An organic radical with 17 nuclei, in a field

An electron spin 1/2 has H = 300 Sᶻ + Σ A S·I (model values, MHz) with 1 × ¹³C (I = 1/2, A = 24), 9 × ¹⁹F (I = 1/2, A = 8), 4 × ²H (I = 1, A = 4), 1 × ¹H (I = 1/2, A = 1) and 2 × ²H (I = 1, A = −5). Bound the lowest energy E at M = Sᶻ + Σ Iᶻ = −5, 0 and 6.

Bounds are rounded outwards (lower ones down, upper ones up), and the pieces' minima and the coefficients in Hψ/ψ are rounded down. Gains and percentages come from the printed bounds.

A star of bonds has no sign problem, so by Perron–Frobenius each group's total spin K is maximal in the lowest state, K = (1/2, 9/2, 4, 1/2, 2). Give each a piece A S·K + βSᶻ − μm, with m = Sᶻ + Kᶻ. These sum to H − μM if Σβ = 300 + 4μ, and then E ≥ μM + the sum of their minima. Their lower Breit–Rabi levels are −A/4 − μm − ½√(A²(K+½)² + 2Aβm + β²), or AK/2 ± β/2 − μm in the stretched states m = ±(K+½). With μ = 0, β = (138, 105, 51, 6, 0) gives E ≥ −76.036 − 71.544 − 33.989 − 3.292 − 5.000 = −189.861 at every M.

Barta's bound is E ≥ min Hψ/ψ for any ψ > 0, with the off-diagonal elements made negative. View a group as 2K qubits with n up, and take ψ = Π zⁿ. To the diagonal energy, flip-flops add −Σ|A|z(2K − n)/2 with the electron up, and −Σ|A|n/(2z) with it down.

M = −5. The basis state Sᶻ = −1/2, Kᶻ = (1/2, 3/2, −4, −1/2, −2) gives E ≤ −(300 + 24×1/2 + 8×3/2 − 4×4 − 1×1/2 + 5×2)/2 = −158.75. With μ = −3.8 the minima are:
  A = 24, β = 104.2, at m = 0: −6 − ½√(24² + 104.2²) ≥ −59.465
  A = 8, β = 163.6, at m = 0: −2 − ½√(40² + 163.6²) ≥ −86.210
  A = 4, β = 30, at m = −9/2 (stretched): 8 − 15 − 17.1 ≥ −24.100
  A = 1, β = −3.2, at m = −1 (stretched): 0.25 + 1.6 − 3.8 ≥ −1.950
  A = −5, β = −9.8, at m = −5/2 (stretched): −5 + 4.9 − 9.5 ≥ −9.600
So E ≥ −59.465 − 86.210 − 24.100 − 1.950 − 9.600 + 19 = −162.325. With z = (6.6, 5.3, 0.73, 1, 1), Hψ/ψ is at least:
  electron up, Σn = 6: −169.43 + 91.2n₁ + 25.2n₂ + 3.46n₃ + n₄, least at (0, 0, 1, 1, 4): −164.97
  electron down, Σn = 7: −122.75 − 13.819n₁ − 4.755n₂ − 4.74n₃ − n₄, least at (1, 6, 0, 0, 0): −165.099
So E ≥ −165.099 by Barta. Diagonalizing 180 states certifies [−160.5972, −160.5971], with ⟨Kᶻ⟩ ≈ (0.49, 1.46, −3.96, −0.50, −2.00).

M = 0. The basis state Sᶻ = −1/2, Kᶻ = (1/2, 9/2, −2, −1/2, −2) gives E ≤ −(300 + 24×1/2 + 8×9/2 − 4×2 − 1×1/2 + 5×2)/2 = −174.75. With μ = −2.2 the minima are:
  A = 24, β = 122.59, at m = 0: −6 − ½√(24² + 122.59²) ≥ −68.459
  A = 8, β = 90.63, at m = 4: −2 + 8.8 − ½√(40² + 5800.32 + 90.63²) ≥ −55.679
  A = 4, β = 86.41, at m = −5/2: −1 − 5.5 − ½√(18² − 1728.2 + 86.41²) ≥ −45.431
  A = 1, β = −1.55, at m = −1 (stretched): 0.25 + 0.775 − 2.2 ≥ −1.175
  A = −5, β = −6.88, at m = −5/2 (stretched): −5 + 3.44 − 5.5 ≥ −7.060
So E ≥ −68.459 − 55.679 − 45.431 − 1.175 − 7.060 = −177.804. With z = (5.9, 5.9, 5.9, 1, 1), Hψ/ψ is at least:
  electron up, Σn = 11: −265.35 + 82.8n₁ + 27.6n₂ + 13.8n₃ + n₄, least at (0, 0, 6, 1, 4): −181.55
  electron down, Σn = 12: −122.75 − 14.034n₁ − 4.678n₂ − 2.339n₃ − n₄, least at (1, 9, 2, 0, 0): −183.564
So E ≥ −183.564 by Barta. Diagonalizing 324 states certifies [−175.8311, −175.8310], with ⟨Kᶻ⟩ ≈ (0.50, 4.46, −1.96, −0.50, −2.00).

M = 6. The basis state Sᶻ = −1/2, Kᶻ = (1/2, 9/2, 4, −1/2, −2) gives E ≤ −(300 + 24×1/2 + 8×9/2 + 4×4 − 1×1/2 + 5×2)/2 = −186.75. With μ = −1.4 the minima are:
  A = 24, β = 140, at m = 0: −6 − ½√(24² + 140²) ≥ −77.022
  A = 8, β = 108, at m = 4: −2 + 5.6 − ½√(40² + 6912 + 108²) ≥ −67.422
  A = 4, β = 52, at m = 7/2: −1 + 4.9 − ½√(18² + 1456 + 52²) ≥ −29.582
  A = 1, β = −0.6, at m = −1 (stretched): 0.25 + 0.3 − 1.4 ≥ −0.850
  A = −5, β = −5, at m = −3/2: 1.25 − 2.1 − ½√(12.5² − 75 + 5²) ≥ −6.004
So E ≥ −77.022 − 67.422 − 29.582 − 0.850 − 6.004 − 8.4 = −189.28. With z = (8.1, 12, 25, 1, 1), Hψ/ψ is at least:
  electron up, Σn = 17: −816.95 + 109.2n₁ + 52n₂ + 52n₃ + n₄, least at (0, 9, 3, 1, 4): −191.95
  electron down, Σn = 18: −122.75 − 13.482n₁ − 4.334n₂ − 2.08n₃ − n₄, least at (1, 9, 8, 0, 0): −191.878
So E ≥ −191.95 by Barta. Diagonalizing 140 states certifies [−187.63027, −187.63026], with ⟨Kᶻ⟩ ≈ (0.50, 4.50, 4.00, −0.50, −2.00).

Each bound's distance from the upper end of E's enclosure, relative to that end's gain below the basis state. The last two bounds optimize a log ψ that is quadratic in the n's:
M | gain | pieces | Barta | quadratic, lower | quadratic, upper
−5 | 1.8471 | 94% | 244% | −160.673 (4.1%) | −160.5921 (0.27%)
0 | 1.081 | 183% | 715% | −176.29 (42%) | −175.8288 (0.20%)
6 | 0.88026 | 187% | 491% | −187.63041 (0.017%) | −187.63025 (<0.01%)